The terms of spin 4 of h¹⁰ with Coulomb repulsion on a sphere: a test of Hund's first rule by pair counting

Ten electrons occupy the 22 states of one l = 5 shell, without spin–orbit coupling. With n_λ the number of pairs of orbital angular momentum λ,
H = 100 n₀ + 24 n₁ + 26 n₂ + n₃ + 4 n₄ − 11 n₅ − 5 n₆ − 16 n₇ − 5 n₈ − 14 n₉ + 21 n₁₀,
scaled and rounded from Coulomb repulsion on a sphere's surface, less its monopole part. Bound E, the lowest of the 42 terms of spin 4, and compare it with the term that Hund's rules pick.

Bounds are rounded outwards (lower ones down, upper ones up), the certificate's collected terms down, and the distance to Hund's term up. Gaps and percentages come from the printed numbers.

Hund's term ¹¹H occurs once and contains the determinant with m = 5, 4, 3, 2, 1, 0, −1, −2, −3, −4 up. That has n₁ = 27/11, n₃ = 63/11, n₅ = 9, n₇ = 135/11 and n₉ = 171/11, so E(¹¹H) ≈ −448.36. Likewise m = 5, 4, 3, 2, 1, 0, −1, −2, −3 up and m = 5 down is a ⁹T state with n₁ = 21/11, n₂ ≈ 0.0350, n₃ ≈ 4.63, n₄ ≈ 0.441, n₅ = 101/13, n₆ ≈ 1.08, n₇ ≈ 10.88, n₈ ≈ 1.54, n₉ ≈ 14.82 and n₁₀ ≈ 1.91, so, from the unrounded numbers, E ≤ −386.7.

Minimizing ⟨H⟩ over mean n_λ ≥ 0, under conditions that every state obeys, bounds E from below. Of the 45 pairs, spin 4 makes Y = n₁ + n₃ + n₅ + n₇ + n₉ = S(S + 1)/2 + 3·10·8/8 = 40 triplets. So E ≥ −665.0, at n₆ = 5 and n₇ = 40. The squares of the charge and spin multipoles of rank k ≤ 10 can't be negative: G_k = 10 + 2 Σ R_k n_λ ≥ 0 and G′_k = 30 + 2 (Σ_(λ odd) − 3 Σ_(λ even)) R_k n_λ ≥ 0, with the 6j symbol R_k = 11(−1)^λ{5 5 λ; 5 5 k}. With v particles unpaired (the seniority), the quasi-spin Casimir gives n₀ = (10 − v)(14 − v)/44. The levels divide into 13 with v = 8 and 29 with v = 10, so n₀ ≤ 3/11.

Each step imposes the violated condition that raises the bound most. Only the closest runners-up are named, and bounds come from the unrounded minima.
1. G₂ = 10 + (390 n₀ + 351 n₁ + 277 n₂ + 176 n₃ + 60 n₄ − 55 n₅ − 149 n₆ − 198 n₇ − 174 n₈ − 45 n₉ + 225 n₁₀)/195 is −34.4 there. Imposing G₂ ≥ 0 gives E ≥ −559.4, at n₄ ≈ 2.85, n₆ ≈ 2.15 and n₉ = 40. In its place, G₆ (which was −20) would give −611.6, G₇ (which was −15) would give −617.9 and G′₇ (which was −10) would give −655.0.
2. G₄ = 10 + (234 n₀ + 156 n₁ + 36 n₂ − 69 n₃ − 107 n₄ − 60 n₅ + 36 n₆ + 96 n₇ + 36 n₈ − 108 n₉ + 36 n₁₀)/117 is −28.9 there. Imposing G₄ ≥ 0 gives E ≥ −440.7, at n₃ ≈ 11.28, n₆ = 5, n₇ = 955/77 and n₉ ≈ 16.32. In its place, G₃ (which was −24) would give −515.4, G₅ (which was −13) would give −516.6 and G′₃ (which was −17) would give −544.9.
3. G₆ = 10 + (13260 n₀ + 3978 n₁ − 5066 n₂ − 5032 n₃ + 2040 n₄ + 5015 n₅ − 1271 n₆ − 4878 n₇ + 4614 n₈ − 1665 n₉ + 225 n₁₀)/6630 is −12.7 there. Imposing G₆ ≥ 0 gives E ≥ −420.2, at n₃ ≈ 10.14, n₅ ≈ 10.94, n₆ = 5, n₇ ≈ 10.05 and n₉ ≈ 8.87. In its place, G₃ (which was −0.81) would give −439.7.
4. G₁ = 10 − (30 n₀ + 29 n₁ + 27 n₂ + 24 n₃ + 20 n₄ + 15 n₅ + 9 n₆ + 2 n₇ − 6 n₈ − 15 n₉ − 25 n₁₀)/15 is −12.6 there. Imposing G₁ ≥ 0 gives E ≥ −420.0, at n₁ ≈ 1.723, n₃ ≈ 6.431, n₅ ≈ 7.295, n₆ = 5, n₇ ≈ 9.383 and n₉ ≈ 15.167. In its place, G₉ (which was −5.2) would give −420.0.
5. G₅ = 10 − (156 n₀ + 78 n₁ − 22 n₂ − 72 n₃ − 40 n₄ + 33 n₅ + 59 n₆ − 6 n₇ − 66 n₈ + 45 n₉ − 9 n₁₀)/78 is −0.684 there. Imposing G₅ ≥ 0 gives E ≥ −420.0, at n₁ ≈ 1.66, n₃ ≈ 6.60, n₅ ≈ 7.25, n₆ = 81/17, n₇ ≈ 9.44, n₈ = 4/17 and n₉ ≈ 15.05.
Now all 21 hold. For a certificate, subtract the conditions with rounded multipliers, collect terms, and give all 45 pairs the lowest coefficient:
H ≥ H − 12.556 G₂ − 4.978 G₄ − 1.6713 G₆ − 0.045002 G₁ − 0.05073 G₅ + 9.5517 (Y − 40)
≥ −575.079 + 61.780 n₀ + 3.448 n₁ + 7.976 n₂ + 3.448 n₃ + 4.208 n₄ + 3.448 n₅ + 3.448 n₆ + 3.448 n₇ + 3.448 n₈ + 3.448 n₉ + 4.843 n₁₀
≥ −575.079 + 45·3.448 ≥ −420.0.

The best S = 4 vector in 43 determinants, with n_λ ≈ 0.06, 2.28, 0.36, 5.14, 0.88, 7.77, 1.59, 10.43, 2.02, 14.39, 0.09, gives E ≤ −391.4. Its excess of 28.6 over −420.0 comes from the certificate's terms (multiplier times value in the unrounded state), led by 4.978·1.85 for G₄ (32%), 12.556·0.621 for G₂ (27%), 1.6713·3.27 for G₆ (19%), 58.332·0.0575 for n₀ (12%) and 4.528·0.361 for n₂ (6%). The linear program (6 ms) leaves a gap of 50% of 57.0, that vector's distance to ¹¹H. For O cubic in the fermion operators, O†O + OO† ≥ 0 has no three-body part. These T1 and T2 conditions (0.2 s) raise the bound to −406.2 (gap 26%).
So 42.1 ≤ E − E(¹¹H) ≤ 57.0, with the lower bound from the run with T1 and T2, whose own certificate isn't printed. The terms of spin 4 obey Hund's first rule, as is proved from step 2 on.

Lower and upper bounds on the lowest term of each spin, measured from ¹¹H:
S | how many | linear program | + T1, T2 | at most
5 | 1 | −19.2 | −14.4 | 0.0
4 | 42 | 28.3 | 42.1 | 57.0
3 | 496 | 66.6 | 89.8 | 105.8
2 | 2,397 | 95.2 | 125.8 | 145.8
1 | 4,868 | 114.4 | 149.9 | 170.9
0 | 2,958 | 124.2 | 166.2 | 183.0
¹¹H is the only term with S = 5, so that row is exactly 0.
The ground state has S = 5, and a change of spin costs at least 42.1.